Lowest energy at 4 flux quanta per cell in a square lattice with plane group p4

A spinless charge in the infinite plane has H = (−i∇ − A)² + V, with

V = 0.1 C₁ − 0.1 C₂
C₁ = cos 2x + cos 2y
C₂ = cos(2x − y) + cos(x + 2y)

Lengths are in units of a/2π and energies of (2πħ/a)²/2m, for a square of side a. Reciprocal vectors G = (h, j) have integer entries, and |G|² = h² + j². The field B = curl A is uniform, and B times the cell's area is 2π × 4. Bound the bottom E₀ of the spectrum.

Bounds are rounded outwards (lower ones down, upper ones up) unless marked ≈, and the factors exp(−X/2) and √(1 − exp(−X)) below are rounded up. Percentages come from the printed numbers.

The cell's area is 4π², so B ≈ 0.63661977, and without V the Landau levels are (2n + 1)B. Term by term V ≥ −(0.1×2 + 0.1×2) = −0.4, and subdividing the cell proves V ≥ v = −0.298. Hence E₀ ≥ B + v ≥ 0.3386. By the diamagnetic inequality, E₀ is also at least its value with no field, which plane waves put above −0.0046. To mix the two, let K = (−i∇ − A)² ≥ B and write H = 0.9K + (0.1K + V). The bracket is at least the bottom of −0.1∇² + V, which plane waves put above −0.0454. So E₀ ≥ 0.9B − 0.0454 ≥ 0.5275, better than either.

Let P project on the lowest Landau level. It turns a wave exp(iG·r) into exp(−X/2) times a unitary, with X = |G|²/2B. These are the waves of V and V²:

wave | G² | sum of coefficients' sizes ≤ | X | exp(−X/2) ≤
C₁ | 4 | 2 | 3.142 | 0.208
C₂ | 5 | 2 | 3.93 | 0.141
C₃ = cos x + cos y | 1 | 2 | 0.785 | 0.676
C₄ = cos(2x + y) + cos(x − 2y) | 5 | 2 | 3.93 | 0.141
C₅ = cos 2x cos 2y | 8 | 1 | 6.28 | 0.044
C₆ = cos(3x + y) + cos(x − 3y) | 10 | 2 | 7.85 | 0.020
C₇ = cos(3x + 2y) + cos(2x − 3y) | 13 | 2 | 10.2 | 0.007
C₈ = cos 4x + cos 4y | 16 | 2 | 12.6 | 0.002
C₉ = cos(4x − y) + cos(x + 4y) | 17 | 2 | 13.4 | 0.002
C₁₀ = cos(4x − 2y) + cos(2x + 4y) | 20 | 2 | 15.7 | 0.001

So ‖PVP‖ ≤ 0.2×0.208 + 0.2×0.141 = 0.0698. Each wave leaks out of the level with amplitude √(1 − exp(−X)), so the squared coupling to higher levels is at most (0.2×0.979 + 0.2×0.991)² ≤ 0.1553. It's also at most ‖PV²P‖, and
V² = 0.02 − 0.01 C₃ − 0.01 C₄ + 0.02 C₅ + 0.01 C₆ − 0.01 C₇ + 0.005 C₈ − 0.01 C₉ + 0.005 C₁₀
makes that at most 0.02 + 0.02×0.676 + 0.02×0.141 + 0.02×0.044 + 0.02×0.02 + 0.02×0.007 + 0.01×0.002 + 0.02×0.002 + 0.01×0.001 ≤ 0.0379. The two blocks of H are at least B − 0.0698 ≥ 0.56681 and 3B + v ≥ 1.61185. The 2×2 matrix with that diagonal and squared coupling 0.0379 gives E₀ ≥ 0.5317, the best so far. From above, the level's Gaussian state damps each wave by exp(−X). Centred at (1/2, 2/3)π, where C₁ ≈ −1.50 and C₂ ≈ 1.37, it gives E₀ ≤ 0.6275.

The unitaries for (1, 0) and (0, 1) commute up to exp(±2πi × 1/4), so they reduce to 4×4 clock and shift matrices, times phases exp(iθ₁) and exp(iθ₂). Now let P keep N levels. At each θ, Ritz's method gives an upper bound. Any E < (2N + 1)B + v is a lower one if no eigenvalue falls below it on subtracting [PV²P − (PVP)²]/[(2N + 1)B + v − E] (Schur). The best state's energy is stationary in θ, so a grid of half-spacing δ misses it by at most ½Σ|V(G)|(|h| + |j|)²δ² ≈ 1.30δ², an allowance that the lower bounds include.

N | (2N + 1)B + v | E₀ ≥ | E₀ ≤ | width/(B − E₀) | allowance for θ | time
1 | 1.61 | 0.5779 | 0.5951 | 38% | 0.00028 | 0.5 s
2 | 2.89 | 0.5868 | 0.5939 | 15% | 3.1×10⁻⁵ | 0.9 s
4 | 5.43 | 0.5902 | 0.5929 | 5.9% | 3.1×10⁻⁵ | 0.9 s
8 | 10.52 | 0.590748 | 0.590825 | 0.17% | 3.4×10⁻⁶ | 2.2 s
20 | 25.80 | 0.5907546 | 0.5907581 | 0.0076% | 3.4×10⁻⁶ | 7.4 s

So 0.5907546 ≤ E₀ ≤ 0.5907581, and the lattice lowers the energy by between 0.0458616 and 0.0458652. The lowest level's upper bound alone finds 91% of the proved 0.0458616. At other fields:

flux quanta | B | E₀ | B − E₀
0 | 0 | [−0.0046, −0.0045] | [0.0045, 0.0046]
2 | 0.31831 | [0.3039, 0.3041] | [0.0142, 0.0145]
4 | 0.63661977 | [0.5907546, 0.5907581] | [0.0458616, 0.0458652]
8 | 1.27324 | [1.1870, 1.1872] | [0.0860, 0.0863]